Quantum Max Cut on a graph with 7 vertices and 13 edges

On 7 qubits, hᵢⱼ = (1 − SWAPᵢⱼ)/2 projects on a singlet. Bound the top eigenvalue λ of Σ hᵢⱼ over the 13 edges 1–2, 1–5, 1–7, 2–3, 2–5, 3–4, 3–5, 3–7, 4–5, 4–6, 5–6, 5–7, 6–7.

Bounds are rounded outwards (lower ones down, upper ones up). Percentages come from the printed bounds, and the share of λ that the matching achieves is rounded down.

Any state's score bounds λ from below. A maximum cut, {1,3,5,6} | {2,4,7}, misses 1–5, 3–5, 5–6, and scores 10/2 as a product state. Singlets on the matching 1–7, 2–3, 4–6 leave 1/4 on the other edges, and score 3 + 10/4 = 5.5.

From above, a star of d edges has Σh ≤ (d+1)/2, so the positive parts of 2⟨h⟩ − 1 form a fractional matching. Its dual, yᵢ + yⱼ ≥ 1 with y = 1/2 on every vertex, gives λ ≤ (13 + 3.5)/2 = 8.25.

Squares of Hermitian operators are nonnegative, and expand by h² = h and {hᵢⱼ, hᵢₖ} = (hᵢⱼ + hᵢₖ − hⱼₖ)/2. Images are under the 4 symmetries generated by (1 2)(3 7)(4 6) and (1 4)(2 6)(3 7).
  (7 − 4(h₁₂ + h₁₇) − 3h₁₅)² = 49 − 26(h₁₂ + h₁₇) − 21h₁₅ − 6(h₂₅ + h₅₇) − 8h₂₇, weight 1, 4 images
  (4 − 2(h₁₇ + h₅₇ + h₆₇) − h₃₇)² = 16 − 7(h₁₇ + h₅₇ + h₆₇) − 4h₃₇ − (h₁₃ + h₃₅ + h₃₆) − 2(h₁₅ + h₁₆ + h₅₆), weight 8, 2 images
  (6 − 3(h₁₇ + h₅₇ + h₆₇) − 2h₃₇)² = 36 − 15(h₁₇ + h₅₇ + h₆₇) − 11h₃₇ − 3(h₁₃ + h₃₅ + h₃₆) − 4.5(h₁₅ + h₁₆ + h₅₆), weight 2, 2 images
  (3 − 2(h₁₂ + h₁₅ + h₂₅))² = 9 − 6(h₁₂ + h₁₅ + h₂₅), weight 10, 2 images
The weighted sum is ≥ 0, with constant 4×49 + 2×8×16 + 2×2×36 + 2×10×9 = 776. Dropping non-edges, each coefficient of −h should reach 112:
  1–2, 4–6: 2×26 + 10×6 = 112
  1–5, 2–5, 4–5, 5–6: 21 + 6 + 8×2 + 2×4.5 + 10×6 = 112
  1–7, 2–3, 3–4, 6–7: 26 + 8×7 + 2×15 = 112
  3–5, 5–7: 2×6 + 8×1 + 8×7 + 2×3 + 2×15 = 112
  3–7: 2×8×4 + 2×2×11 = 108, short by 4
Since h ≤ 1, λ ≤ (776 + 4)/112 < 6.9643.

Diagonalization certifies 6.56019 ≤ λ ≤ 6.56020. Measured from the lower end, the stars are 26% off and these squares 6.2%. At level k of a hierarchy, a semidefinite program finds the best sum of squares of degree-k polynomials in Paulis or swaps:
  Pauli level 1 (8 moments): λ ≤ 9.0227, 38% off
  swap level 1 (41 moments): λ ≤ 6.6533, 1.4% off
  Pauli level 2 (41 moments): λ ≤ 6.6348, 1.1% off
  swap level 2 (73 moments, 0.3 s): λ ≤ 6.56020, <0.001% off

Uncertified ⟨h⟩ at swap level 1 (in brackets, the top eigenstate), for one edge of each symmetry class: 0.64 (0.52) on 1–2, 0.40 (0.46) on 1–5, 0.65 (0.61) on 1–7, 0.30 (0.33) on 3–5, 0.57 (0.55) on 3–7. The relaxation puts 7.674 on the 21 pairs within {1…7}, where a total spin ≥ 1/2 allows (7 − 1)(7 + 3)/8 = 7.5. That constraint alone gives 6.5957, closing 62% of the gap.

Total spin 7/2 scores 0. For each lower total spin S, the top eigenvalue, and its bound from swap level 1 with ⟨hS²⟩ = S(S+1)⟨h⟩ imposed:
  S = 5/2, irrep [6,1], dimension 7 − 1 = 6: 3.5; bound 3.501
  S = 3/2, irrep [5,2], dimension 21 − 7 = 14: 5.5; bound 5.501
  S = 1/2, irrep [4,3], dimension 35 − 21 = 14: x/2 ≈ 6.560, where x⁴ − 39x³ + 559x² − 3489x + 8000 = 0; bound 6.591
Only S = 1/2 has a bound reaching λ.

By the printed squares alone, the matching achieves 5.5/6.9643 ≥ 78.9% of λ.